An image state outside a dielectric

The image charge is 0.5, and its plane lies β = 1 behind the wall, so v = 0.125/(z + 1). In atomic units H = −½ d²/dz² + V on the continuum z > 0, with a hard wall at 0 and V = −v. Enclose E, the lowest level.

Bounds are rounded outwards (lower ones down, upper ones up), and coefficients so as to lower each tangent and raise the parabola. Gaps and percentages come from the printed numbers.

Near 0, v ≈ 0.125 − 0.125z, and far out v ≈ 0.125/z − 0.125/z². Since V ≥ −0.125/z, the Coulomb level with no nodes, n = 1, gives E ≥ −0.125²/(2·1²) = −1/128. V is convex in 1/z, so it lies above its tangent at z = 10, −0.00104 − 0.1034/z. Hence E ≥ −0.00104 − 0.1034²/(2·1²) ≥ −0.00639. V is concave in z², so it lies below the parabola −0.00878 + 0.000007087z² that touches at z = 20. Its frequency is ω = √0.000014174, so E ≤ −0.00878 + 1.5ω ≤ −0.00313.

The positive function ψ = z (z + 2.2)^(0.1628) exp(−0.108z) has
  Hψ/ψ = V − 0.005832 + 0.034/z + 0.0915824/(z + 2.2) + 0.06814808/(z + 2.2)².
Interval arithmetic shows that this exceeds −0.00586 everywhere, so by Barta's theorem E does too.
Some values, each from the unrounded v:
z | z·v | V | tangent | parabola | Hψ/ψ
0.5 | 0.0417 | −0.0833 | −0.208 | −0.00878 | 0.0221
2 | 0.0833 | −0.0417 | −0.0527 | −0.00875 | −0.00483
4 | 0.100 | −0.0250 | −0.0269 | −0.00867 | −0.00579
8 | 0.111 | −0.0139 | −0.0140 | −0.00833 | −0.00584
10 | 0.114 | −0.0114 | −0.0114 | −0.00807 | −0.00583
20 | 0.119 | −0.00595 | −0.00621 | −0.00595 | −0.00582
40 | 0.122 | −0.00305 | −0.00363 | 0.00256 | −0.00582
80 | 0.123 | −0.00154 | −0.00233 | 0.0366 | −0.00583

Temple's E ≥ ⟨H⟩ − variance/(ρ − ⟨H⟩) needs a floor ρ under all but one level. The tangent at z = 33, with n = 2, gives −0.000109 − 0.1178²/(2·2²) ≥ −0.001844. That is used as ρ. The trial φ = z (1 + 0.16z)exp(−0.16z) has Hφ = z (0.0384 − 0.002048z)exp(−0.16z) + Vφ, so ⟨H⟩ ≈ 0.005486 − 0.011158 = −0.005672, the first term being kinetic, with variance 3.97e-6. Subtracting 3.97e-6/0.00383 gives E ≥ −0.0068.

Lehmann's and Ritz's bounds from z (1 + αz)exp(−αz), with a geometric sequence of α chosen afresh in each row. The moments (uncertified) are Ritz's, and the variance is that of the mixture with the highest Temple bound. Gaps are relative to the binding at the best upper bound.
functions | first α | ratio | ⟨z⟩ | ⟨v⟩ | variance | lower | upper | gap/binding | seconds, given the α
1 | 0.16 | – | 13.4 | 0.0112 | 4.0e-6 | −0.0068 | −0.0056 | 0.21 | 0.01
2 | 0.15 | 3 | 14.0 | 0.0109 | 3.2e-7 | −0.005832 | −0.005750 | 0.014 | 0.01
3 | 0.12 | 2 | 15.5 | 0.0103 | 1.7e-7 | −0.005824 | −0.005788 | 0.0062 | 0.01
5 | 0.06 | 2 | 15.3 | 0.0103 | 4.5e-8 | −0.0057938 | −0.0057904 | 5.9e-4 | 0.01
8 | 0.08 | 1.5 | 15.2 | 0.0104 | 1.5e-10 | −0.005791498 | −0.005791469 | 5.0e-6 | 0.02
12 | 0.08 | 1.5 | 15.2 | 0.0104 | 6.3e-12 | −0.00579147007 | −0.00579146958 | 8.5e-8 | 0.03

So −0.00579147007 ≤ E ≤ −0.00579146958. Half of the variance comes from z < 1.8 with one function, and from z < 55 with 12. Relative to the binding energy, the earlier lower bounds fall short of the best upper one by 35% (Coulomb), 10% (tangent) and 1.2% (Barta). The state is bound by about 158 meV, 0.80 nm above the wall on average.

Varying β:
β | tangent | parabola | lower | upper
0.35 | −0.00723 | −0.00334 | −0.0068346 | −0.0068345
0.7 | −0.00674 | −0.00322 | −0.0062028 | −0.0062027
1 | −0.00639 | −0.00313 | −0.0057915 | −0.0057914
1.4 | −0.00598 | −0.00302 | −0.0053559 | −0.0053558
2.8 | −0.00498 | −0.00271 | −0.0043569 | −0.0043568